Testing second-order perturbation theory for a sextic potential in two dimensions

(a) A particle in two dimensions has H = −∇² + V with V = r⁶/80 − r⁴/5 + r² (ħ²/2m = 1). E₀ is its lowest energy with angular momentum ℓ = 1. Let C be the energy through second order in P = r⁶/80 − r⁴/5. First order is too high and the second-order term is negative, which suggests E₀ ≥ C. Prove or refute this.
(b) As in (a), with V = r⁶/12 − r⁴/5 + r² and P = r⁶/12 − r⁴/5.

Bounds are rounded outwards (lower ones down, upper ones up), and in the proof C is rounded towards E₀. Gaps and percentages come from the rounded numbers as printed.

(a) Writing ψ = re^(iθ)f(r) makes f a radial function in 4 dimensions, with ∇²f = f″ + 3f′/r and weight r³.

Without P the state is φ = e^(−r²/2), at energy 4. Averaging over the normalized φ², ⟨rⁿ⁺²⟩/⟨rⁿ⟩ = (n + 4)/2, so ⟨r²⟩ = 2, ⟨r⁴⟩ = 6, ⟨r⁶⟩ = 24, ⟨r⁸⟩ = 120, ⟨r¹⁰⟩ = 720 and ⟨r¹²⟩ = 5040. Then the first order is ⟨r⁶/80 − r⁴/5⟩ = 3/10 − 6/5 = −9/10. The correction gφ solves −∇²g + 2rg′ = −r⁶/80 + r⁴/5 − 9/10, and matching powers gives g = −r⁶/960 + 3r⁴/160 + 9r²/80. The second order is
  ⟨g(P + 9/10)⟩ = ⟨−r¹²/76800 + 17r¹⁰/38400 − 3r⁸/1280 − 3r⁶/128 + 27r⁴/1600 + 81r²/800⟩ = −21/320 + 51/160 − 9/32 − 9/16 + 81/800 + 81/400 = −459/1600
so C = 4 − 9/10 − 459/1600 = 4501/1600 > 2.81.

The state f = e^(−ar²/2) has ⟨rⁿ⁺²⟩/⟨rⁿ⟩ = (n + 4)/(2a), and kinetic energy 2a. So ⟨H⟩ = 2a + 3/(10a³) − 6/(5a²) + 2/a, which has a minimum near a = 0.551, and a = 1/2 gives E₀ ≤ 1 + 12/5 − 24/5 + 4 = 13/5 = 2.6. That is less than C, so the claim is false.

A valid lower bound. For real W(r), integrating ‖f′ + Wf‖² by parts gives H = A†A + U, with A = d/dr + W and U = V + div W − W², where div W = W′ + 3W/r (it is enough to treat f that vanish near r = 0). As A†A ≥ 0, E₀ ≥ inf U, and a number lies under U if the difference can be written with no negative term. With W = a, U = r⁶/80 − r⁴/5 + r² − a² + 3a/r, and inf U is largest near a = 0.564. For W = 2/3,
  div W = 2/r and W² = 4/9
  U = r⁶/80 − r⁴/5 + r² − 4/9 + 2/r
  r(U − 71/40) = r⁷/80 − r⁵/5 + r³ − 799r/360 + 2 = (r − 8/3)²[(r − 1)²(r³/80 + 11r²/120 + 19r/80 + 143/540) + 241r/1296 + 19/1620] + 61r/5832 + 122/3645 ≥ 0
so E₀ ≥ 71/40 > 1.77.

So 1.77 ≤ E₀ ≤ 2.60, a gap of 33% of the height above the bottom of the well. Numerically (uncertified) E₀ ≈ 2.482. On the same scale the lower bound misses it by 29%, and the upper by 4.8%. C ≈ 2.813 lies above the numerical E₀ by 13% of that scale.

(b) Without P the state is φ = e^(−r²/2), at energy 4. Averaging over the normalized φ², ⟨rⁿ⁺²⟩/⟨rⁿ⟩ = (n + 4)/2, so ⟨r²⟩ = 2, ⟨r⁴⟩ = 6, ⟨r⁶⟩ = 24, ⟨r⁸⟩ = 120 and ⟨r¹²⟩ = 5040. Then the first order is ⟨r⁶/12 − r⁴/5⟩ = 2 − 6/5 = 4/5. The correction gφ solves −∇²g + 2rg′ = −r⁶/12 + r⁴/5 + 4/5, and matching powers gives g = −r⁶/144 − r⁴/60 − r²/10. The second order is
  ⟨g(P − 4/5)⟩ = ⟨−r¹²/1728 − r⁸/200 + 23r⁶/900 + r⁴/75 + 2r²/25⟩ = −35/12 − 3/5 + 46/75 + 2/25 + 4/25 = −799/300
so C = 4 + 4/5 − 799/300 = 641/300 < 2.137.

With W = ar, U = r⁶/12 − r⁴/5 + (1 − a²)r² + 4a, and inf U is largest near a = 1.06. For W = r,
  div W = 4 and W² = r²
  U = r⁶/12 − r⁴/5 + 4
  U − 19/5 = r⁶/12 − r⁴/5 + 1/5 = (1/12)r²(r² − 3/2)² + (1/20)(r² − 2)² + r²/80 ≥ 0
so E₀ ≥ 19/5 = 3.8. That exceeds C, so the claim is true here.

Upper bound. The mean energy of any trial state is at least E₀. The state f = e^(−ar²/2) has ⟨rⁿ⁺²⟩/⟨rⁿ⟩ = (n + 4)/(2a), and kinetic energy 2a. So ⟨H⟩ = 2a + 2/a³ − 6/(5a²) + 2/a, which has a minimum near a = 1.34, and a = 4/3 gives E₀ ≤ 8/3 + 27/32 − 27/40 + 3/2 = 2081/480 < 4.336.

A more flexible state does better. Take f = (1 + 3r²/5)φ with φ = e^(−9r²/10), so that f′/φ = −27r³/25 − 3r/5. Averaging over the normalized φ², ⟨rⁿ⁺²⟩/⟨rⁿ⟩ = 5(n + 4)/18, so ⟨r²⟩ = 10/9, ⟨r⁴⟩ = 50/27, ⟨r⁶⟩ = 1000/243, ⟨r⁸⟩ = 25000/2187 and ⟨r¹⁰⟩ = 250000/6561. Then
  norm = ⟨9r⁴/25 + 6r²/5 + 1⟩ = 2/3 + 4/3 + 1 = 3
  kinetic = ⟨729r⁶/625 + 162r⁴/125 + 9r²/25⟩ = 24/5 + 12/5 + 2/5 = 38/5
  potential = ⟨3r¹⁰/100 + 7r⁸/250 + 61r⁶/300 + r⁴ + r²⟩ = 2500/2187 + 700/2187 + 610/729 + 50/27 + 10/9 = 11510/2187
and E₀ ≤ (38/5 + 11510/2187)/3 < 4.288.

So 3.800 ≤ E₀ ≤ 4.288, a gap of 11% of the height above the bottom of the well. Numerically (uncertified) E₀ ≈ 4.2707. On the same scale the lower bound misses it by 11%, and the upper bounds 4.336 and 4.288 by 1.5% and 0.41%. C ≈ 2.1367 lies below the numerical E₀ by 50% of that scale.